Choosing operators to bound an observable: two Ga–H σ bonds and one empty orbital of gallane

Gallane (GaH₃, SMILES [GaH3]). Bond lengths in Å: Ga–H2, Ga–H3 1.57. We keep 4 electrons in 5 localized RHF/def2-SVP orbitals, and freeze the other 30. Filled in the mean field: 1 = σ(Ga–H2), 2 = σ(Ga–H3). Empty: 3 = p(Ga), 4 = σ*(Ga–H2), 5 = σ*(Ga–H3).

Let a_p and b_p remove an up and a down electron from orbital p, and E_pq = a_p†a_q + b_p†b_q. Then H = Σ h_pq E_pq + ½ Σ (pq|rs) (E_pq E_rs − δ_qr E_ps) is defined by these rounded integrals, with h_pq = h_qp and (pq|rs) = (qp|rs) = (rs|pq). Any others are set to zero. That can drop small repulsion integrals, apart from their mean field, which we add to h. With that and the rounding, this H is only a model of the active space. Energies are in millihartree.
h11 = −1502, h22 = −1502, h33 = −1026, h44 = −917, h55 = −917, h12 = −60, h14 = 43, h15 = −48, h24 = −48, h25 = 43, h45 = −105
(11|11) = 542, (11|22) = 235, (11|33) = 281, (11|44) = 458, (11|55) = 259, (22|22) = 542, (22|33) = 281, (22|44) = 259, (22|55) = 458, (33|33) = 317, (33|44) = 282, (33|55) = 282, (44|44) = 426, (44|55) = 271, (55|55) = 426
(12|12) = 5, (13|13) = 20, (14|14) = 109, (15|15) = 15, (23|23) = 20, (24|24) = 15, (25|25) = 109, (34|34) = 21, (35|35) = 21, (45|45) = 18
(11|14) = −101, (11|15) = −10, (11|24) = 34, (11|25) = 32, (11|45) = 24, (22|14) = 32, (22|15) = 34, (22|24) = −10, (22|25) = −101, (22|45) = 24, (33|12) = 9, (33|14) = 27, (33|15) = 8, (33|24) = 8, (33|25) = 27, (33|45) = 6, (44|14) = −83, (44|15) = −5, (44|24) = 24, (44|25) = 28, (44|45) = 17, (55|14) = 28, (55|15) = 24, (55|24) = −5, (55|25) = −83, (55|45) = 17
(12|14) = 10, (12|15) = 5, (12|24) = 5, (12|25) = 10, (12|45) = 5, (13|23) = 10, (13|34) = 18, (13|35) = 9, (14|15) = 12, (14|24) = −7, (14|45) = −6, (15|24) = 4, (15|25) = −7, (15|45) = 11, (23|34) = 9, (23|35) = 18, (24|25) = 12, (24|45) = 11, (25|45) = −6, (34|35) = 8

E₀ is the lowest energy of this finite-basis H for 4 electrons with total spin 0. ⟨H⟩ is linear in the moments γ_pq = ⟨E_pq⟩ and Γ(pq|rs) = ⟨E_pq E_rs⟩ − δ_qr γ_ps, the spin-free one- and two-electron reduced density matrices (RDMs). As H is real, we can take the state to be real, with γ_pq = γ_qp and Γ(pq|rs) = Γ(rs|pq) = Γ(qp|sr). Minimizing ⟨H⟩ over all values of the moments that meet a chosen set of necessary conditions is a semidefinite program, and gives a lower bound (the variational 2-RDM method, or bootstrap).

Our operators are the excitations E_pq, the triplet excitations M_pq = √6 b_p†a_q, the singlet pairs S_pq = b_q a_p + b_p a_q, the triplet pairs T_pq = √6 a_q a_p, the hole pairs S† and T†, and c_p = √2 a_p and c†. The square roots only clear fractions. Averaging a state over all directions of its spin leaves γ and Γ unchanged, so we always do so, for trial states too. Then γ and Γ determine the averages of our operators' products. Normal ordering gives
⟨E_pq†E_rs⟩ = δ_pr γ_qs + Γ(qp|rs)
⟨M_pq†M_rs⟩ = 3δ_pr γ_qs − Γ(qp|rs) − 2Γ(qs|rp)
⟨S_pq†S_rs⟩ = Γ(pr|qs) + Γ(ps|qr)
⟨T_pq†T_rs⟩ = Γ(pr|qs) − Γ(ps|qr)
For holes, add 2δ_pq w_rs + 2δ_rs w_pq − δ_ps w_rq − δ_rq w_ps to each Γ(pq|rs), where w = δ − γ.

The N-representability conditions that we impose are:
- Sum rules, two for the number of electrons and one for the total spin: Σ γ_pp = 4, Σ_r Γ(pq|rr) = 3γ_pq and Σ_r Γ(pr|rq) = 0.
- Box bounds: 0 ≤ γ_pp ≤ 2, 0 ≤ Γ(pp|qq) ≤ 4, and any other γ is within ±1 and Γ within ±2.
- ⟨A†A⟩ ≥ 0 for each single operator A above.
- The square O†O has ⟨O†O⟩ ≥ 0 for every real combination O of the operators in a chosen basis, so that their moment matrix ⟨A†B⟩ is positive semidefinite. It has a block for each type of operator, and the constant 1 counts as type E. Complete blocks give the P (S, T), Q (S†, T†) and G (E, M) conditions.

This H is small enough to diagonalize, so we do that first. To make a trial state, we take the main kets of the exact lowest state, and optimize and round their amplitudes. This trial state, which we don't normalize, gives an upper bound. In its kets, pq creates the singlet pair a_p†b_q† + a_q†b_p†, and pp creates a_p†b_p†.
ψ = 500|11 22⟩ − 49|11 55⟩ − 49|22 44⟩ − 9|11 33⟩ − 9|22 33⟩ + 8|12 33⟩ − 6|11 45⟩ − 6|22 45⟩ − 5|12 44⟩ − 5|12 55⟩ + 5|44 55⟩ − 4|11 44⟩ − 4|22 55⟩ − 2|15 24⟩ − 2|15 33⟩ − 2|24 33⟩
Its energy is U ≈ −4017.386, and its correlation energy, counted from its first ket, is 23. The orbitals hold 1.98, 1.98, 0.00, 0.02 and 0.02 electrons. By the gap we mean U minus the lower bound, and by a gain or loss a rise or fall of the lower bound. We also solve with complete blocks beforehand, and use that bound and E₀ to judge our progress and decide when to stop.

We want to bound X = 0.5Γ(44|44) in the lowest state with this number and spin. It is the probability that orbital 4 holds two electrons, and is 0.0098 in ψ. That lowest state has ⟨H⟩ ≤ U, so we add that to the conditions, and find the least and the greatest X that they allow. We start from 47 operators, add 8 by a greedy search for the energy's bound, and drop 14 that add little to it. That gives this basis:
Block E: 1, E11, E14, E15, E22, E24, E25, E41, E44, E45, E52, E55
Block M: M11, M12, M14, M22, M25, M41, M44, M52, M55
Block S: all but S12, S13, S23, S34 and S35
Block S†: S11†, S12†, S14†, S22†, S25†, S33†, S44†, S55†
Block T: T14, T25

We first find the interval that complete blocks allow, so that we can stop if ours gets nearly as narrow. At each step we look for single operators or groups of up to three that would rule out the solution at either end, and shortlist them by cheap estimates that use ψ. We try each candidate by solving for both ends again, and keep the one that narrows the interval most per operator. Those that we show or work through are picked afterwards: the winner, the best for each end and for the energy, and a sample that favours the better ones. We give each with the lowest eigenvalue that its block would have at each end's solution, and with what it would gain for the energy's own lower bound. The ends are rounded outwards, and their rises and falls follow from the rounded ends. Choices are made before rounding, and ties or very near ties are broken arbitrarily. Gains, losses and computed bounds follow from the rounded gaps, so a very small gain or loss shows as zero. Moments, matrix entries, weights and other diagnostics are each rounded from unrounded values, so they can disagree in the last digits, or show as zero when small. Numbers are computed in floating point unless they are called proved. Proved bounds are also rounded outwards, and the proof rounds U up. By the minimizer we mean the optimal moments, taken near their analytic centre if they aren't unique.

Step 1. Now 0.0007 ≤ X ≤ 0.0461, and the gap is 10.28. We try 23 candidates, and show 5.
The solution with the greatest X has Γ(13|23) = −0.171 (−0.03 in ψ; coefficient 20 in ⟨H⟩, counting every term with this moment), Γ(11|22) = 3.80, Γ(12|21) = −1.89 and Γ(33|33) = 0.004. For O = S33 + 0.2 S12,
⟨O†O⟩ = 2Γ(33|33) + 0.04[Γ(11|22) + Γ(12|21)] + 0.8Γ(13|23) = 0.008 + 0.076 − 0.137 = −0.053, against 0.058 in ψ.
add | eigenvalue at the least X | at the greatest | rise of the least X | fall of the greatest | gain for the energy
E13, E53 | −0.0074 | −0.058 | 0.0000 | 0.0009 | 0.13
E21 | −0.052 | −0.086 | 0.0002 | 0.0031 | 0.70
E51 | −0.0049 | −0.011 | 0.0001 | 0.0012 | 0.60
S12 | −0.030 | −0.087 | 0.0007 | 0.0065 | 2.58
S45† | −0.025 | −0.063 | 0.0006 | 0.0060 | 2.96
We keep S12, which takes a singlet pair from σ(Ga–H2) and σ(Ga–H3).

Step 2. Now 0.0014 ≤ X ≤ 0.0396, and the gap is 7.70. We try 23 candidates, and show 10.
The solution with the greatest X has Γ(12|14) = −0.099 (0.00 in ψ; coefficient 20 in ⟨H⟩), γ11 = 1.920 (1.98 in ψ), γ44 = 0.08, Γ(11|22) = 3.81, Γ(11|44) = 0.00, Γ(12|21) = −1.90 and Γ(14|41) = 0.00. For O = M21 − 0.7 M14,
⟨O†O⟩ = [3γ11 − 2Γ(11|22) − Γ(12|21)] + 0.49[3γ44 − 2Γ(11|44) − Γ(14|41)] + 4.2Γ(12|14) = 0.04 + 0.12 − 0.42 = −0.26, against 0.090 in ψ.
add | at the least | at the greatest | rise | fall | energy
E42 | −0.0032 | −0.0081 | 0.0001 | 0.0006 | 0.37
M15, M24, M33 | −0.028 | −0.14 | 0.0003 | 0.0044 | 1.01
M21 | −0.18 | −0.29 | 0.0004 | 0.0045 | 1.31
M24 | −0.012 | −0.048 | 0.0001 | 0.0017 | 0.51
M24, M33, M54 | −0.029 | −0.10 | 0.0004 | 0.0034 | 1.72
M54 | −0.012 | −0.017 | 0.0002 | 0.0010 | 0.90
S15† | −0.015 | −0.042 | 0.0003 | 0.0029 | 0.62
S45† | −0.013 | −0.041 | 0.0004 | 0.0043 | 1.78
T13, T23, T35 | −0.0045 | −0.068 | 0.0000 | 0.0022 | 0.38
T34, T35 | −0.024 | −0.020 | 0.0002 | 0.0001 | 0.41
We keep M21, which moves an electron from σ(Ga–H2) to σ(Ga–H3) and flips its spin.

Step 3. Now 0.0018 ≤ X ≤ 0.0351, and the gap is 6.39. We try 21 candidates, and show 7.
The solution with the least X has Γ(13|35) = −0.012 (0.000 in ψ; coefficient 18 in ⟨H⟩), Γ(34|53) = −0.009 (0.000 in ψ; coefficient 16 in ⟨H⟩), γ33 = 0.006, Γ(13|31) = −0.001, Γ(13|34) = −0.001, Γ(34|43) = −0.001 and Γ(35|53) = −0.002. For O = E53 + 0.8 E13 + 0.6 E43,
⟨O†O⟩ = [γ33 + Γ(35|53)] + 0.64[γ33 + Γ(13|31)] + 0.36[γ33 + Γ(34|43)] + 1.6Γ(13|35) + 1.2Γ(34|53) + 0.96Γ(13|34) = 0.004 + 0.003 + 0.002 − 0.019 − 0.011 − 0.001 = −0.022, against 0.0039 in ψ.
add | at the least | at the greatest | rise | fall | energy
E13, E43, E53 | −0.011 | −0.090 | 0.0001 | 0.0031 | 0.81
M45 | −0.0083 | −0.043 | 0.0003 | 0.0039 | 1.39
S13, S35 | −0.011 | −0.083 | 0.0002 | 0.0036 | 0.74
S45† | −0.012 | −0.045 | 0.0006 | 0.0061 | 2.23
T13, T35 | −0.0060 | −0.081 | 0.0000 | 0.0024 | 0.38
T34, T35 | −0.018 | −0.040 | 0.0002 | 0.0005 | 0.57
T45 | −0.0051 | −0.059 | 0.0001 | 0.0025 | 0.39
We keep S45†, which puts a singlet pair into σ*(Ga–H2) and σ*(Ga–H3).

Step 4. Now 0.0024 ≤ X ≤ 0.0290, and the gap is 4.16. We try 21 candidates, and show 8.
The solution with the greatest X has Γ(14|14) = −0.32 (−0.19 in ψ; coefficient 109 in ⟨H⟩) and Γ(55|55) = 0.027 (0.020 in ψ). For A = M55, B = M14, C = M41 and D = M51,
⟨A†A⟩ = 3γ55 − 3Γ(55|55) = 0.00256
⟨A†B⟩ = −Γ(14|55) − 2Γ(15|54) = 0.00659, ⟨B†B⟩ = 3γ44 − 2Γ(11|44) − Γ(14|41) = 0.1730
⟨A†C⟩ = −Γ(14|55) − 2Γ(15|54) = 0.0066, ⟨B†C⟩ = −3Γ(14|14) = 0.9669, ⟨C†C⟩ = 3γ11 − 2Γ(11|44) − Γ(14|41) = 5.82
⟨A†D⟩ = 3γ15 − 3Γ(15|55) = −0.022, ⟨B†D⟩ = −3Γ(14|15) = 0.123, ⟨C†D⟩ = −2Γ(11|45) − Γ(14|51) = −0.02, ⟨D†D⟩ = 3γ11 − 2Γ(11|55) − Γ(15|51) = 5.77
So O = A − 0.57B + 0.09C + 0.02D has ⟨O†O⟩ = −0.0011, against 0.010 in ψ.
add | at the least | at the greatest | rise | fall | energy
E54 | −0.0075 | −0.019 | 0.0006 | 0.0040 | 1.07
M15, M33, M45 | −0.031 | −0.16 | 0.0008 | 0.0050 | 1.41
M24 | −0.0057 | −0.014 | 0.0001 | 0.0006 | 0.18
M51 | −0.0026 | −0.0033 | 0.0001 | 0.0007 | 0.11
S13, S34, S35 | −0.016 | −0.072 | 0.0003 | 0.0033 | 0.69
S15† | −0.013 | −0.045 | 0.0005 | 0.0045 | 1.08
T24 | −0.0047 | −0.024 | 0.0001 | 0.0007 | 0.20
T45 | −0.0049 | −0.050 | 0.0001 | 0.0024 | 0.47
We keep S15†, which puts a singlet pair into σ(Ga–H2) and σ*(Ga–H3).

Step 5. Now 0.0029 ≤ X ≤ 0.0245, and the gap is 3.08. We try 20 candidates, and show 9.
The solution with the greatest X has Γ(44|44) = 0.049 (0.020 in ψ) and Γ(22|44) = 0.072 (0.039 in ψ). For A = M44, B = M22, C = M11 and D = M24,
⟨A†A⟩ = 3γ44 − 3Γ(44|44) = 0.001
⟨A†B⟩ = −Γ(22|44) − 2Γ(24|42) = −0.0007, ⟨B†B⟩ = 3γ22 − 3Γ(22|22) = 0.007
⟨A†C⟩ = −Γ(11|44) − 2Γ(14|41) = −0.0009, ⟨B†C⟩ = −Γ(11|22) − 2Γ(12|21) = −0.003, ⟨C†C⟩ = 3γ11 − 3Γ(11|11) = 0.006
⟨A†D⟩ = −3Γ(24|44) = −0.009, ⟨B†D⟩ = 3γ24 − 3Γ(22|24) = −0.015, ⟨C†D⟩ = −Γ(11|24) − 2Γ(12|41) = −0.009, ⟨D†D⟩ = 3γ44 − 2Γ(22|44) − Γ(24|42) = 0.039
So O = A + 0.9B + 0.7C + 0.6D has ⟨O†O⟩ = −0.017, against 0.0028 in ψ.
add | at the least | at the greatest | rise | fall | energy
E21 | −0.00041 | −0.0012 | 0.0000 | 0.0000 | 0.02
E42 | −0.0014 | −0.0041 | 0.0001 | 0.0005 | 0.18
E54 | −0.0038 | −0.0028 | 0.0002 | 0.0005 | 0.16
M15 | −0.0043 | −0.0027 | 0.0001 | 0.0000 | 0.03
M24 | −0.0079 | −0.012 | 0.0001 | 0.0004 | 0.16
M42 | −0.0013 | −0.0084 | 0.0000 | 0.0004 | 0.13
M54 | −0.0072 | −0.0092 | 0.0003 | 0.0013 | 0.43
T15 | −0.0016 | −0.0022 | 0.0000 | 0.0000 | 0.02
T34, T35 | −0.014 | −0.024 | 0.0001 | 0.0003 | 0.13
We keep M54, which moves an electron from σ*(Ga–H2) to σ*(Ga–H3) and flips its spin.

Step 6. Now 0.0032 ≤ X ≤ 0.0232, and the gap is 2.654. We try 19 candidates, and show 9.
The solution with the greatest X has γ44 = 0.047 (0.020 in ψ). For A = S14†, B = S24† and C = S15†,
⟨A†A⟩ = 2 − γ11 − γ44 + Γ(11|44) + Γ(14|41) = 0.0032
⟨A†B⟩ = −γ12 + Γ(12|44) + Γ(14|42) = −0.0056, ⟨B†B⟩ = 2 − γ22 − γ44 + Γ(22|44) + Γ(24|42) = 0.018
⟨A†C⟩ = −γ45 + Γ(11|45) + Γ(14|51) = −0.010, ⟨B†C⟩ = Γ(12|54) + Γ(14|52) = −0.017, ⟨C†C⟩ = 2 − γ11 − γ55 + Γ(11|55) + Γ(15|51) = 0.042
So O = A + 0.6B + 0.4C has ⟨O†O⟩ = −0.0065, against 0.0084 in ψ.
add | at the least | at the greatest | rise | fall | energy
E12 | −0.0016 | −0.0018 | 0.0000 | 0.0003 | 0.040
E21 | −0.00024 | −0.0014 | 0.0000 | 0.0001 | 0.018
E23, E43, E53 | −0.0060 | −0.015 | 0.0001 | 0.0005 | 0.151
M45 | −0.0056 | −0.0066 | 0.0003 | 0.0008 | 0.300
S24† | −0.0042 | −0.013 | 0.0002 | 0.0015 | 0.370
T15 | −0.0022 | −0.0019 | 0.0000 | 0.0001 | 0.035
T23, T34 | −0.0089 | −0.0075 | 0.0000 | 0.0001 | 0.044
T24 | −0.00088 | −0.00093 | 0.0000 | 0.0000 | 0.040
T45 | −0.0028 | −0.0021 | 0.0000 | 0.0001 | 0.012
We keep S24†, which puts a singlet pair into σ(Ga–H3) and σ*(Ga–H2).

Step 7. Now 0.0034 ≤ X ≤ 0.0217, and the gap is 2.284. We try 20 candidates, and show 8.
The solution with the greatest X has Γ(55|55) = 0.0218 (0.0195 in ψ) and Γ(45|55) = 0.0057 (0.0024 in ψ; coefficient 34 in ⟨H⟩). For A = M55 and B = M45,
⟨A†A⟩ = 3γ55 − 3Γ(55|55) = 0.0014
⟨A†B⟩ = −3Γ(45|55) = −0.017, ⟨B†B⟩ = 3γ55 − 2Γ(44|55) − Γ(45|54) = 0.050
So O = A + 0.3B has ⟨O†O⟩ = −0.0043, against 0.0029 in ψ.
add | at the least | at the greatest | rise | fall | energy
E33, E54 | −0.0046 | −0.0028 | 0.0002 | 0.0004 | 0.175
E42 | −0.0014 | −0.0026 | 0.0000 | 0.0003 | 0.092
M15 | −0.0049 | −0.0059 | 0.0001 | 0.0002 | 0.072
M42 | −0.0018 | −0.0045 | 0.0000 | 0.0003 | 0.109
M45 | −0.0058 | −0.0063 | 0.0003 | 0.0009 | 0.311
T13, T34, T35 | −0.011 | −0.018 | 0.0002 | 0.0008 | 0.205
T13, T35 | −0.0057 | −0.015 | 0.0000 | 0.0003 | 0.058
T45 | −0.00041 | −0.00088 | 0.0000 | 0.0000 | 0.007
We keep M45, which moves an electron from σ*(Ga–H3) to σ*(Ga–H2) and flips its spin.

Step 8. Now 0.0037 ≤ X ≤ 0.0208, and the gap is 1.973. We try 19 candidates, and show 6.
The solution with the greatest X has Γ(13|35) = −0.015 (0.000 in ψ; coefficient 18 in ⟨H⟩) and Γ(23|34) = −0.014 (0.000 in ψ; coefficient 18 in ⟨H⟩). For A = M33, B = M15 and C = M24,
⟨A†A⟩ = 3γ33 − 3Γ(33|33) = 0.003
⟨A†B⟩ = −2Γ(13|35) − Γ(15|33) = 0.023, ⟨B†B⟩ = 3γ55 − 2Γ(11|55) − Γ(15|51) = 0.02
⟨A†C⟩ = −2Γ(23|34) − Γ(24|33) = 0.022, ⟨B†C⟩ = −2Γ(12|45) − Γ(15|42) = −0.001, ⟨C†C⟩ = 3γ44 − 2Γ(22|44) − Γ(24|42) = 0.02
So O = A − 0.5B − 0.5C has ⟨O†O⟩ = −0.033, against 0.0005 in ψ.
add | at the least | at the greatest | rise | fall | energy
E51 | −0.00095 | −0.0010 | 0.0001 | 0.0001 | 0.050
E54 | −0.0014 | −0.0020 | 0.0001 | 0.0004 | 0.115
M15, M24, M33 | −0.0071 | −0.026 | 0.0002 | 0.0008 | 0.171
T13, T35 | −0.0031 | −0.015 | 0.0000 | 0.0003 | 0.057
T15 | −0.0011 | −0.0035 | 0.0000 | 0.0002 | 0.047
T23, T34, T35 | −0.011 | −0.018 | 0.0002 | 0.0007 | 0.201
We keep E54, which moves an electron from σ*(Ga–H2) to σ*(Ga–H3).

Step 9. Now 0.0038 ≤ X ≤ 0.0204, and the gap is 1.858. We try 19 candidates, and show 8.
The solution with the greatest X has γ11 = 1.956 (1.979 in ψ) and Γ(12|21) = −1.940 (−1.957 in ψ; coefficient 5 in ⟨H⟩). For A = M11, B = M22 and C = M15,
⟨A†A⟩ = 3γ11 − 3Γ(11|11) = 0.0044
⟨A†B⟩ = −Γ(11|22) − 2Γ(12|21) = −0.0018, ⟨B†B⟩ = 3γ22 − 3Γ(22|22) = 0.0059
⟨A†C⟩ = 3γ15 − 3Γ(11|15) = −0.0071, ⟨B†C⟩ = −2Γ(12|25) − Γ(15|22) = −0.0075, ⟨C†C⟩ = 3γ55 − 2Γ(11|55) − Γ(15|51) = 0.0228
So O = A + 0.9B + 0.6C has ⟨O†O⟩ = −0.0025, against 0.0014 in ψ.
add | at the least | at the greatest | rise | fall | energy
E12 | −0.00092 | −0.0036 | 0.0001 | 0.0002 | 0.055
E21 | −0.0015 | −0.0042 | 0.0001 | 0.0002 | 0.055
M15 | −0.0023 | −0.0045 | 0.0001 | 0.0003 | 0.045
M51 | −0.0015 | −0.0016 | 0.0001 | 0.0001 | 0.043
S13, S23 | −0.0023 | −0.0054 | 0.0001 | 0.0005 | 0.149
T13, T34, T35 | −0.0055 | −0.016 | 0.0001 | 0.0006 | 0.135
T13, T35 | −0.0022 | −0.014 | 0.0000 | 0.0003 | 0.051
T45 | −0.00026 | −0.0017 | 0.0000 | 0.0000 | 0.011
We keep M15, which moves an electron from σ*(Ga–H3) to σ(Ga–H2) and flips its spin.

Step 10. Now 0.0039 ≤ X ≤ 0.0201, and the gap is 1.813. We try 16 candidates, and show 9.
The solution with the greatest X has γ11 = 1.956 (1.979 in ψ). For A = M11, B = M24, C = M21 and D = M14,
⟨A†A⟩ = 3γ11 − 3Γ(11|11) = 0.0054
⟨A†B⟩ = −Γ(11|24) − 2Γ(12|41) = −0.0096, ⟨B†B⟩ = 3γ44 − 2Γ(22|44) − Γ(24|42) = 0.026
⟨A†C⟩ = −3Γ(11|12) = −0.0125, ⟨B†C⟩ = 3γ14 − Γ(12|24) − 2Γ(14|22) = 0.002, ⟨C†C⟩ = 3γ11 − 2Γ(11|22) − Γ(12|21) = 0.042
⟨A†D⟩ = 3γ14 − 3Γ(11|14) = −0.0071, ⟨B†D⟩ = −2Γ(12|44) − Γ(14|42) = −0.018, ⟨C†D⟩ = −3Γ(12|14) = 0.007, ⟨D†D⟩ = 3γ44 − 2Γ(11|44) − Γ(14|41) = 0.12
So O = A + 0.4B + 0.2C + 0.1D has ⟨O†O⟩ = −0.0025, against 0.0041 in ψ.
add | at the least | at the greatest | rise | fall | energy
E12 | −0.0014 | −0.0048 | 0.0000 | 0.0003 | 0.077
E42 | −0.00088 | −0.0017 | 0.0000 | 0.0001 | 0.033
E51 | −0.0012 | −0.0014 | 0.0000 | 0.0001 | 0.036
M24 | −0.0025 | −0.0055 | 0.0001 | 0.0003 | 0.094
M24, M33 | −0.0047 | −0.012 | 0.0001 | 0.0003 | 0.094
S13, S23 | −0.0022 | −0.0052 | 0.0001 | 0.0004 | 0.132
T12 | −0.000018 | 0 | 0.0000 | 0.0000 | 0.001
T15 | −0.0016 | −0.0018 | 0.0000 | 0.0001 | 0.035
T23, T34, T35 | −0.0070 | −0.015 | 0.0001 | 0.0007 | 0.163
We keep M24, which moves an electron from σ*(Ga–H2) to σ(Ga–H3) and flips its spin.

Step 11. Now 0.0040 ≤ X ≤ 0.0198, and the gap is 1.719. We try 16 candidates, and show 10.
The solution with the greatest X has Γ(12|44) = 0.011 (0.004 in ψ; coefficient 0 in ⟨H⟩) and Γ(14|42) = −0.006 (−0.002 in ψ; coefficient −14 in ⟨H⟩). For A = T14 and B = T24,
⟨A†A⟩ = Γ(11|44) − Γ(14|41) = 0.0018
⟨A†B⟩ = Γ(12|44) − Γ(14|42) = 0.0176, ⟨B†B⟩ = Γ(22|44) − Γ(24|42) = 0.091
So O = A − 0.2B has ⟨O†O⟩ = −0.0016, against 0.0018 in ψ.
add | at the least | at the greatest | rise | fall | energy
E12 | −0.00088 | −0.0043 | 0.0000 | 0.0005 | 0.084
E12, E21 | −0.0027 | −0.0091 | 0.0001 | 0.0011 | 0.248
E21 | −0.0012 | −0.0044 | 0.0000 | 0.0003 | 0.084
E42 | −0.00083 | −0.0019 | 0.0000 | 0.0002 | 0.024
M51 | −0.0021 | −0.0032 | 0.0001 | 0.0003 | 0.099
S13, S23 | −0.0016 | −0.0036 | 0.0000 | 0.0003 | 0.078
T12 | −0.000066 | 0 | 0.0000 | 0.0000 | 0.001
T13, T23, T35 | −0.0025 | −0.0091 | 0.0000 | 0.0003 | 0.043
T24 | −0.00028 | −0.0021 | 0.0000 | 0.0001 | 0.025
T45 | −0.00050 | −0.00018 | 0.0000 | 0.0000 | 0.008
We keep E12 and E21.

Step 12. Now 0.00419 ≤ X ≤ 0.01866, and the gap is 1.471. We try 15 candidates, and show 8.
The solution with the greatest X has Γ(22|55) = 0.0004 (0.0013 in ψ) and Γ(25|52) = 0.0000 (−0.0006 in ψ; coefficient 109 in ⟨H⟩). For A = T25 and B = T15,
⟨A†A⟩ = Γ(22|55) − Γ(25|52) = 0.00040
⟨A†B⟩ = Γ(12|55) − Γ(15|52) = 0.0056, ⟨B†B⟩ = Γ(11|55) − Γ(15|51) = 0.041
So O = A − 0.1B has ⟨O†O⟩ = −0.00031, against 0.0013 in ψ.
add | at the least | at the greatest | rise | fall | energy
E51 | −0.0010 | −0.00090 | 0.00001 | 0.00002 | 0.007
M42 | −0.0011 | −0.0023 | 0.00007 | 0.00026 | 0.060
M51 | −0.0016 | −0.0015 | 0.00012 | 0.00018 | 0.060
S13, S23, S34 | −0.0020 | −0.0035 | 0.00009 | 0.00025 | 0.069
T12 | −0.00011 | −0.000019 | 0.00000 | 0.00000 | 0.000
T13, T23 | −0.0021 | −0.0040 | 0.00001 | 0.00004 | 0.009
T15 | −0.00072 | −0.00057 | 0.00002 | 0.00002 | 0.004
T23, T34, T35 | −0.0030 | −0.0080 | 0.00004 | 0.00025 | 0.045
We keep M42, which moves an electron from σ(Ga–H3) to σ*(Ga–H2) and flips its spin.

Step 13. Now 0.00426 ≤ X ≤ 0.01840, and the gap is 1.411. We try 12 candidates, and show 7.
The solution with the greatest X has Γ(34|53) = −0.0058 (0.000 in ψ; coefficient 16 in ⟨H⟩), Γ(34|43) = −0.0031 (0.0000 in ψ; coefficient 21 in ⟨H⟩), γ33 = 0.0064, γ44 = 0.04, Γ(34|34) = 0.007, Γ(34|35) = 0.002 and Γ(35|53) = −0.0032. For O = E43 + 0.9 E53 − 0.2 E34,
⟨O†O⟩ = [γ33 + Γ(34|43)] + 0.81[γ33 + Γ(35|53)] + 0.04[γ44 + Γ(34|43)] + 1.8Γ(34|53) − 0.4Γ(34|34) − 0.36Γ(34|35) = 0.0033 + 0.0026 + 0.0015 − 0.0104 − 0.0028 − 0.0007 = −0.0065, against 0.0035 in ψ.
add | at the least | at the greatest | rise | fall | energy
E34, E43, E53 | −0.0021 | −0.0036 | 0.00007 | 0.00016 | 0.042
E42 | −0.00043 | −0.0012 | 0.00001 | 0.00005 | 0.007
M51 | −0.0018 | −0.0017 | 0.00015 | 0.00024 | 0.074
S13, S23 | −0.0017 | −0.0031 | 0.00006 | 0.00017 | 0.049
T12 | −0.000049 | −0.000025 | 0.00000 | 0.00000 | 0.000
T15 | −0.00068 | −0.00071 | 0.00002 | 0.00004 | 0.006
T24 | −0.00012 | −0.0012 | 0.00001 | 0.00003 | 0.005
We keep M51, which moves an electron from σ(Ga–H2) to σ*(Ga–H3) and flips its spin.

Step 14. Now 0.00441 ≤ X ≤ 0.01816, and the gap is 1.337. We try 13 candidates, and show 7.
The solution with the greatest X has Γ(33|45) = 0.008 (0.000 in ψ; coefficient 12 in ⟨H⟩) and Γ(34|53) = −0.005 (0.000 in ψ; coefficient 16 in ⟨H⟩). For A = T35, B = T13 and C = T34,
⟨A†A⟩ = Γ(33|55) − Γ(35|53) = 0.009
⟨A†B⟩ = Γ(13|35) − Γ(15|33) = −0.006, ⟨B†B⟩ = Γ(11|33) − Γ(13|31) = 0.000
⟨A†C⟩ = Γ(33|45) − Γ(34|53) = 0.013, ⟨B†C⟩ = Γ(13|34) − Γ(14|33) = 0.000, ⟨C†C⟩ = Γ(33|44) − Γ(34|43) = 0.009
So O = A + 0.8B − 0.8C has ⟨O†O⟩ = −0.016, against 0.0012 in ψ.
add | at the least | at the greatest | rise | fall | energy
E42 | −0.00047 | −0.0012 | 0.00001 | 0.00007 | 0.010
S13, S23 | −0.0014 | −0.0028 | 0.00004 | 0.00014 | 0.038
S13, S23, S35 | −0.0015 | −0.0029 | 0.00005 | 0.00015 | 0.042
T13, T34, T35 | −0.0018 | −0.0070 | 0.00002 | 0.00022 | 0.030
T15 | −0.00084 | −0.00075 | 0.00002 | 0.00005 | 0.007
T24 | −0.00025 | −0.0010 | 0.00001 | 0.00003 | 0.007
T45 | −0.00017 | −0.000073 | 0.00000 | 0.00000 | 0.000
We keep S13 and S23.

Step 15. Now 0.00445 ≤ X ≤ 0.01802, and the gap is 1.299. We try 13 candidates, and show 8.
The solution with the greatest X has Γ(33|45) = 0.008 (0.000 in ψ; coefficient 12 in ⟨H⟩) and Γ(34|53) = −0.006 (0.000 in ψ; coefficient 16 in ⟨H⟩). For A = T35, B = T34 and C = T13,
⟨A†A⟩ = Γ(33|55) − Γ(35|53) = 0.006
⟨A†B⟩ = Γ(33|45) − Γ(34|53) = 0.014, ⟨B†B⟩ = Γ(33|44) − Γ(34|43) = 0.005
⟨A†C⟩ = Γ(13|35) − Γ(15|33) = −0.007, ⟨B†C⟩ = Γ(13|34) − Γ(14|33) = 0.000, ⟨C†C⟩ = Γ(11|33) − Γ(13|31) = 0.00
So O = A − 0.9B + 0.5C has ⟨O†O⟩ = −0.022, against 0.0003 in ψ.
add | at the least | at the greatest | rise | fall | energy
E13, E43, E53 | −0.000029 | −0.0019 | 0.00000 | 0.00007 | 0.004
S35 | −0.00031 | −0.00023 | 0.00001 | 0.00001 | 0.004
T13, T34, T35 | −0.0032 | −0.010 | 0.00004 | 0.00036 | 0.056
T15 | −0.00069 | −0.00058 | 0.00003 | 0.00004 | 0.006
T23, T34, T35 | −0.0033 | −0.010 | 0.00004 | 0.00030 | 0.056
T24 | −0.00014 | −0.00085 | 0.00001 | 0.00003 | 0.006
T34, T35 | −0.0023 | −0.0086 | 0.00001 | 0.00017 | 0.028
T45 | −0.000085 | −0.000056 | 0.00000 | 0.00001 | 0.000
We keep T13, T34 and T35.

We have added 19 operators. We stop here, because little is left to gain in this way. A greedy search for the energy's bound, in which we allow larger groups, would have added the same ones.
basis | least X | greatest X | energy's gap
chosen for X | 0.0044 | 0.0177 | 1.243
complete | 0.0047 | 0.0171 | 1.082

For a proof, we bound H + fX from below with our basis, where 1/|f| is about the multiplier of the energy condition at each end. The certificates, rounded to rational numbers and verified in exact arithmetic, prove that in every state with this number and spin:
⟨H⟩ + 570X ≥ −4014.83, so ⟨H⟩ ≤ −4017.38 gives X ≥ 0.0044.
⟨H⟩ − 280X ≥ −4022.33, so ⟨H⟩ ≤ −4017.38 gives X ≤ 0.0177.
So we have proved 0.0044 ≤ X ≤ 0.0177 in the lowest state of this H with this number and spin. The exact state from our earlier diagonalization has X ≈ 0.0097.